Model of an ion on its third red and first blue sidebands with a Kerr term: lowest level of a sector

A doublet (σz = ±1, σ₊ = σ₋† = |↑⟩⟨↓|) couples to an untruncated oscillator a. In units of a's quantum,
H = a†a + 1.5σz + 0.25a†²a² + 0.02(a³σ₊ + a†³σ₋) + 0.2(a†σ₊ + aσ₋).
Enclose the lowest energy E among the states that H connects to |0,↓⟩ (no quanta).

Bounds are rounded outwards (lower ones down, upper ones up). Gaps, misses and percentage errors come from the printed numbers.

a³σ₊ annihilates |0,↓⟩, and a†σ₊ and a†³σ₋ alternately generate |0,↓⟩, |1,↑⟩, |4,↓⟩, |5,↑⟩, |8,↓⟩, …. In this chain d(n) = ⟨n|H|n⟩ and β(n) = ⟨n−1|H|n⟩², counting sites from 0.
|4j,↓⟩: d(2j) = 4j − 1.5 + 0.25(4j)(4j−1) = 4j² + 3j − 1.5, β(2j) = 0.0004(4j)(4j−1)(4j−2).
|4j+1,↑⟩: d(2j+1) = (4j+1) + 1.5 + 0.25(4j+1)(4j) = 4j² + 5j + 2.5, β(2j+1) = 0.04(4j+1).
Thus d = −1.5, 2.5, 5.5, 11.5, 20.5, 28.5, 43.5, 53.5, … and β = 0, 0.04, 0.0096, 0.2, 0.1344, 0.36, 0.528, 0.52, ….

For any weight q > 0, a link can lower the energy by at most qψ(n)² + (β/q)ψ(n−1)², by a completed square. So H ≥ diag R, with R(n) = d(n) − q(n) − β(n+1)/q(n+1) and q(0) = 0. The weights q(2j) = 0.1(4j)(4j−1) and q(2j+1) = 2.5(4j+1) give
R(2j) = 4j² + 3j − 1.5 − 0.1(4j)(4j−1) − 0.016 = 2.4j² + 3.4j − 1.516,
R(2j+1) = 4j² + 5j + 2.5 − 2.5(4j+1) − 0.004(4j+2) = 4j² − 5.016j − 0.008.
So R = −1.516, −0.008, 4.284, −1.024, 14.884, … and E ≥ R(0) = −1.516.

Now keep sites 0 to 3 exact. For the tail, q(2j) = 0.25(4j)(4j−1) and q(2j+1) = 2.5(4j+1) give
R(2j) = 4j² + 3j − 1.5 − 0.25(4j)(4j−1) − 0.016 = 4j − 1.516,
R(2j+1) = 4j² + 5j + 2.5 − 2.5(4j+1) − 0.0016(4j+2) = 4j² − 5.0064j − 0.0032.
Beyond site 3, R(n) ≥ R(5) = 5.984 ≥ x = −1.5101, so there the pivots of H − x, eliminated inwards by p(n) = d(n) − x − β(n+1)/p(n+1), are at least q(n). From q(4) = 14, rounding down:
p(3): 13.0101 − 0.1344/14 → 13.0005
p(2): 7.0101 − 0.2/13.0005 → 6.9947
p(1): 4.0101 − 0.0096/6.9947 → 4.0087
p(0): 0.0101 − 0.04/4.0087 → 0.0001
All are positive, so E ≥ −1.5101. The state ψ = (20, −1) has Σψ² = 401 and Σdψ² = −600 + 2.5 = −597.5, and the links subtract 2(20√0.04) ≥ 8, so ⟨H⟩ ≤ (−597.5 − 8)/401 ≤ −1.5099.

The coupling lowers the level by S = d(0) − E ≈ 0.00998. Each row is a separate certificate, whose pivots keep more digits than the worked ones.
last site kept | lower (pivots) | upper (chain cut there) | gap/S | time
1 | −1.5099831 | −1.5099751 | 8.0e-4 | 4 ms
2 | −1.5099785314 | −1.5099785236 | 7.8e-7 | 4 ms
3 | −1.5099785311 | −1.5099785310 | 1.0e-8 | 3 ms

The bound −1.516 misses by 60% of S, of which 62% is ⟨R⟩ − R(0) and 38% the dropped squares. Uncertified, ⟨a†a⟩ ≈ 0.00249 and ⟨σz⟩ ≈ −0.995.

Second-order perturbation theory about site 0 gives −1.5 − 0.04/4 ≈ −1.51000000, which is too low by 0.22% of S. Fourth order adds (0.04/4²)(0.04/4 − 0.0096/7) ≈ 0.00002157, and the sum, −1.50997843, is too high by 0.0010% of S.

With the couplings scaled by λ, new round weights, and the miss and S taken from each row's upper bound:
λ | bound from the least R | E | its miss/S
0.25 | −1.501000 | [−1.500625, −1.500624] | 60%
0.5 | −1.50400 | [−1.50250, −1.50249] | 61%
1.5 | −1.5360 | [−1.5224, −1.5223] | 61%
2 | −1.5640 | [−1.5397, −1.5396] | 62%
3 | −1.6440 | [−1.5884, −1.5883] | 63%